Ground state of 15 particles with the Riesz repulsion 1/r² in a 3D harmonic trap

15 identical classical particles move in 3 dimensions, each with the energy U = ρ²/2 at distance ρ from the centre. Each of the 105 pairs adds v = 1/r², with r the straight-line distance. Enclose the lowest energy E₀ over all configurations.

Bounds, including the cost of any other n, are rounded outwards (lower ones down, upper ones up). Gaps come from the printed bounds.

The tangent in r² at r = 2.35 gives v ≥ 0.36215 − 0.03279r² (rounded outwards). As Σ_pairs r² ≤ 15 Σρ², each particle is left with U − 0.49185ρ² ≥ 0, and E₀ ≥ 38.02.

The best of 600 numerical descents (point group D6d), with its particles grouped by ρ, and with distances and energies from the unrounded positions:
particles | ρ | nearest r | ΣU | Σv within
1 | 0 | 1.746 | 0 | 0
14 | 1.75 to 1.79 | 1.6 to 1.75 | 22.3110 | 17.9172
Pairs between rows add 4.3939. The total, verified and rounded up, gives E₀ ≤ 44.623.

Let K(x, x′) = Σ_m K_m(ρ, ρ′) P_m(cos γ), with Legendre polynomials of the angle γ at the centre. If each K_m is a positive semidefinite form in a few functions of ρ, then Σ_ij K, with i = j included, is a sum of squares. Subtracting it and sharing the one-body terms among the pairs gives E₀ ≥ 105 min [v − 2K(x, x′) + W(x) + W(x′)] with W = [U − K(x, x)]/14. With functions adapted to the trial configuration above, a semidefinite program picks K at sampled positions, and the minimum is then bounded rigorously on small cells, and far out by the growth of U. Its dual, the relaxed optimum, is a pair distribution that no configuration need have. The table gives its (uncertified) particle count and mean ρ in zones cut midway between the rows above. Gaps are relative to 15a|v′(a)| = 11.7, with a = 1.60 the median nearest distance.
functions for m = 0, 1, … | relaxed optimum | lower bound | gap | seconds
3 1 1 | 0.78 at 0.32, 14.22 at 1.63 | 40.65 | 34% | 7.6
4 2 1 1 1 | 0.03 at 0.41, 14.97 at 1.64 | 43.29 | 11% | 7.7
4 3 2 2 1 1 | 0.99 at 0.03, 14.01 at 1.78 | 44.504 | 1.0% | 7.9
5 3 3 2 2 2 1 1 | 1 at 0.01, 14 at 1.78 | 44.527 | 0.82% | 8.3
6 4 4 3 3 2 2 1 1 1 1 | 1 at ≈0, 14 at 1.78 | 44.543 | 0.68% | 11

A harmonic costs nothing on a thin shell where its own sum vanishes. On the trial's largest row, the unrounded angles give Σ_ij P_m(cos γ) = 0, 0.12, 0, 0.22, 0, 35.41, 43.93, 0.1, 1.61, 1.88 for m = 1 to 10. Of the best kernel's gap of 0.080 (with shares from unrounded values), 27% is the trial's Σ_ij K, led by m = 2 (15%) and m = 4 (8%). Passing from sampled positions to whole cells loses 4%, and the rest is pairs above the minimum.

The number n of particles with ρ < 0.875 is 1 in the trial and 1 in the best kernel's relaxed optimum. Once n is fixed, pairs with two, one or no particles there can have separate minima. For n = 1 a new kernel gives 14 × 0.427254 + 91 × 0.423758 ≥ 44.543. One more kernel is made for n = 0 and one for n = 2 to 15 together (27 s in all), and each n takes the best bound from any kernel, the earlier ones included:
n | E, at least
0 | 44.849
1 | 44.543
2 | 44.815
3 | 45.113
4 to 15 | 45.398
Every ground state thus has n = 1, and any other n costs at least 0.19 more. In all, 44.543 ≤ E₀ ≤ 44.623, a gap of 0.68% against the tangent's 56%.